Which solvable potential comes closest to a Gaussian shell?

In the continuum in three dimensions, H = −∇² + V(r) (ħ = 1, mass ½), with V(r) = −40e^(−(r − 1)²). With n radial nodes, bound the levels (n = 0, ℓ = 4) and (n = 0, ℓ = 6) by pointwise comparison with solvable potentials. Errors, in brackets, are relative to the binding energy.

Bounds are rounded outwards (lower ones down, upper ones up). Errors and the gap come from the printed numbers.

Let U be V plus the centrifugal term. If U − W ≥ c everywhere, min–max puts each level above c plus W's level, and U − W ≤ c puts it below. Each c is proved in interval arithmetic, for rounded parameters. Only some of the forms tried are listed. On each side the last is the best, leaving aside any that barely improves on a simpler one. Errors are measured from the middle of the node count's interval.

For n = 0, ℓ = 4, U = −40e^(−(r − 1)²) + 20/r², and a validated node count gives −17.631 < E < −17.630.
- The Coulomb form, W = s(s − 1)/r² − b/r, has the level −b²/(2n + 2s)². With s = 5 and b = 38.3: W = 20/r² − 38.3/r and U − W ≥ −7.1, tightest at r ≈ 1.3. Adding −(38.3/10)² ≈ −14.67 gives E ≥ −21.8 (24%).
- The Morse form, W = α²b²(e^(−2α(r − s)) − 2e^(−α(r − s))), has the level −α²(b − n − ½)² if b > n + ½, on the whole line, which only lowers it. With α = 1.4, s = 1.22 and b = 3.51: W = 24.147396[e^(−2.8(r − 1.22)) − 2e^(−1.4(r − 1.22))] and U − W ≥ −0.95, tightest at r ≈ 1.4. Adding −(1.4·3.01)² ≈ −17.76 gives E ≥ −18.8 (6.6%).
- From below, the search found no gain from moving s away from 5 in the Coulomb form.
- The pseudoharmonic form, W = s(s − 1)/r² + b²r², has the level b(4n + 2s + 1). With s = 6.26 and b = 3.58: W = 32.9276/r² + 12.8164r² and U − W ≤ −65.728, tightest at r ≈ 1.0 and 1.5. Adding 3.58·13.52 ≈ 48.402 gives E ≤ −17.32 (1.8%).
- The Pöschl–Teller form, W = α²s(s − 1)/sinh²(αr) − α²b(b + 1) sech²(αr), has the level −α²(b − s − 2n)² if b > s + 2n. With α = 0.32, s = 6.63 and b = 41.2: W = 3.82227456/sinh²(0.32r) − 178.036736 sech²(0.32r) and U − W ≤ 105.003, tightest at r ≈ 1.1 and 1.6. Adding −(0.32·34.57)² ≈ −122.377 gives E ≤ −17.37 (1.5%).
The gap is 8.1%. This is how far the two best curves lie from U:
r | 0.84 | 1.1 | 1.3 | 1.6 | 2
probability inside r | 2% | 17% | 43% | 81% | 98%
Morse, below | 2.54 | 1.22 | 0.10 | 0.89 | 4.72
Pöschl–Teller, above | 1.52 | 0.002 | 0.12 | 0.01 | 1.65

For n = 0, ℓ = 6, U = −40e^(−(r − 1)²) + 42/r², and a validated node count gives −6.089 < E < −6.088.
- Pöschl–Teller, with α = 0.71, s = 7 and b = 11: W = 21.1722/sinh²(0.71r) − 66.5412 sech²(0.71r) and U − W ≥ −0.197, tightest at r ≈ 1.5 and ∞. Adding −(0.71·4)² ≈ −8.066 gives E ≥ −8.27 (36%).
- Morse, with α = 1.7, s = 1.37 and b = 2.11: W = 12.866569[e^(−3.4(r − 1.37)) − 2e^(−1.7(r − 1.37))] and U − W ≥ −0.131, tightest at r ≈ 1.5 and ∞. Adding −(1.7·1.61)² ≈ −7.491 gives E ≥ −7.63 (25%).
- Pseudoharmonic, with s = 7.82 and b = 3.48: W = 53.3324/r² + 12.1104r² and U − W ≤ −63.334, tightest at r ≈ 0.93 and 1.6. Adding 3.48·16.64 ≈ 57.907 gives E ≤ −5.42 (11%).
- Kratzer, with s = 14.9 and b = 291: W = 207.11/r² − 291/r and U − W ≤ 89.635, tightest at r ≈ 1.9. Adding −(291/29.8)² ≈ −95.357 gives E ≤ −5.72 (6.1%).
- Pöschl–Teller, with α = 0.55, s = 9.19 and b = 19.7: W = 22.76799525/sinh²(0.55r) − 123.356475 sech²(0.55r) and U − W ≤ 27.547, tightest at r ≈ 1.2 and 1.8. Adding −(0.55·10.51)² ≈ −33.414 gives E ≤ −5.86 (3.8%).

By these comparisons, the step from (n = 0, ℓ = 4) up to (n = 0, ℓ = 6) is between 9.7 and 13.0.